Temple and Lehmann bounds for the Debye-screened Cornell potential for charmonium in the s wave

In the continuum in three dimensions, H = −0.625∇² + V(r), in GeV and GeV⁻¹, for two quarks of mass 1.6, with V(r) = −0.5e^(−0.2r)/r + (1 − e^(−0.2r)). Bound the lowest level E with ℓ = 0, using N-term polynomials in r times r e^(−0.7r) or in r² times r e^(−0.15r²) as reduced radial functions. Errors are relative to the binding energy below V(∞) = 1.

Bounds are rounded outwards (lower ones down, upper ones up), and Temple's parameter ρ is rounded down. Errors and the gap come from the printed numbers.

Temple's bound, E ≥ ⟨H⟩ − σ²/(ρ − ⟨H⟩) with σ² = ⟨H²⟩ − ⟨H⟩², follows from (H − E)(H − ρ) ≥ 0. It needs a ρ above ⟨H⟩ and no higher than the rest of this sector's spectrum. Interval arithmetic shows V ≥ 0.8668 − 1.525/r. That Coulomb potential, a constant plus 0.625[−b/r] with b = 2.44, adds 0.625[−b²/(2n + 2)²] to that constant for n nodes. It therefore has its second level at 0.8668 + 0.625[−(2.44/4)²] ≈ 0.6342, so take ρ = 0.63. For reference, node counting gives 0.360637372 < E < 0.360637373. The tables give the N-term Ritz upper bound, that state's variance and Temple bound, and Lehmann's lower bound. Brackets give errors from the middle of the node count's interval.

For u = r e^(−0.7r), Hu/u = 0.875/r + 0.69375 − 0.5e^(−0.2r)/r − e^(−0.2r). ⟨1/r⟩ = 0.7, ⟨e^(−0.2r)/r⟩ = 343/640 = 0.5359375 and ⟨e^(−0.2r)⟩ = 343/512 ≈ 0.6699219, so ⟨H⟩ ≈ 0.3683594. The square is 0.765625/r² + 1.2140625/r + 0.4812890625 − 0.875e^(−0.2r)/r² − 2.44375e^(−0.2r)/r − 1.3875e^(−0.2r) + 0.25e^(−0.4r)/r² + e^(−0.4r)/r + e^(−0.4r), so ⟨H²⟩ ≈ 0.7503125 + 0.8498438 + 0.4812891 − 0.7503125 − 1.3096973 − 0.9295166 + 0.1905556 + 0.4234568 + 0.4705075 ≈ 0.176439 and σ² ≈ 0.040750. Temple subtracts 0.040750/0.26164 ≈ 0.1557.
With u normalized and ru added, the matrices of 1, H and H² are S ≈ [[1, 2.14286], [2.14286, 6.12245]], H ≈ [[0.368359, 0.770543], [0.770543, 2.97914]] and G ≈ [[0.176439, 0.142242], [0.142242, 2.13856]]. From the unrounded entries, Ritz's equation is λ² − 1.26229λ + 0.329056 ≈ 0. Lehmann's bound, the best Temple bound in the span, is the root below ρ of det(G − ρH − λ(H − ρS)), here λ² − 3.93564λ + 1.24795 ≈ 0.
N | Ritz | its σ² | its Temple bound | Lehmann
1 | 0.3684 (1.2%) | 0.0408 | 0.212 (23%) | 0.212 (23%)
2 | 0.3680 (1.2%) | 0.0312 | 0.248 (18%) | 0.347 (2.1%)
3 | 0.36151 (0.14%) | 0.00232 | 0.3528 (1.2%) | 0.3590 (0.26%)
4 | 0.360661 (0.0037%) | 0.000205 | 0.35989 (0.12%) | 0.36036 (0.043%)
6 | 0.3606442 (0.0011%) | 0.0000855 | 0.36032 (0.050%) | 0.360592 (0.0071%)
8 | 0.3606374115 (6.1×10⁻⁶%) | 8.392×10⁻⁸ | 0.36063709 (0.000044%) | 0.36063712 (0.000039%)
At N = 8 (90 ms), the Ritz state's innermost 1% of probability carries 34% of σ², and its outermost 1% carries 33%. The node count's ρ = 0.751 would take Lehmann's bound to 0.36063721 (0.000025%).

For u = r e^(−0.15r²), Hu/u = 1.5625 − 0.05625r² − 0.5e^(−0.2r)/r − e^(−0.2r). ⟨r²⟩ = 5, ⟨e^(−0.2r)/r⟩ ≈ 0.45339022 and ⟨e^(−0.2r)⟩ ≈ 0.67211244, so ⟨H⟩ ≈ 0.382442. The square is 2.44140625 − 0.17578125r² + 0.0031640625r⁴ − 1.5625e^(−0.2r)/r − 3.125e^(−0.2r) + 0.05625r e^(−0.2r) + 0.1125r²e^(−0.2r) + 0.25e^(−0.4r)/r² + e^(−0.4r)/r + e^(−0.4r), so ⟨H²⟩ ≈ 2.44141 − 0.87891 + 0.13184 − 0.70842 − 2.10035 + 0.07241 + 0.32979 + 0.10379 + 0.34126 + 0.46444 ≈ 0.19726 and σ² ≈ 0.05100. Temple subtracts 0.05100/0.2476 ≈ 0.2060.
Adding r²u gives S ≈ [[1, 5], [5, 41.6667]], H ≈ [[0.382442, 1.89364], [1.89364, 24.564]] and G ≈ [[0.197258, 0.839911], [0.839911, 18.9812]]. From the unrounded entries, Ritz's equation is λ² − 1.29376λ + 0.348506 ≈ 0. Lehmann's is λ² − 1.44822λ + 0.239274 ≈ 0.
N | Ritz | its σ² | its Temple bound | Lehmann
1 | 0.383 (3.5%) | 0.0510 | 0.176 (29%) | 0.176 (29%)
2 | 0.383 (3.5%) | 0.0505 | 0.178 (29%) | 0.190 (27%)
3 | 0.3677 (1.1%) | 0.03977 | 0.216 (23%) | 0.249 (17%)
4 | 0.3670 (1.0%) | 0.0395 | 0.216 (23%) | 0.250 (17%)
6 | 0.3640 (0.53%) | 0.0349 | 0.232 (20%) | 0.266 (15%)
8 | 0.3628 (0.34%) | 0.0318 | 0.243 (18%) | 0.275 (13%)
At N = 8 (2.5 s), the Ritz state's innermost 1% of probability carries 82% of σ², and its outermost 1% carries 1%.

With ρ = 0.63, the tables give at best 0.36063712 ≤ E ≤ 0.3606374115, a gap of 0.000046%.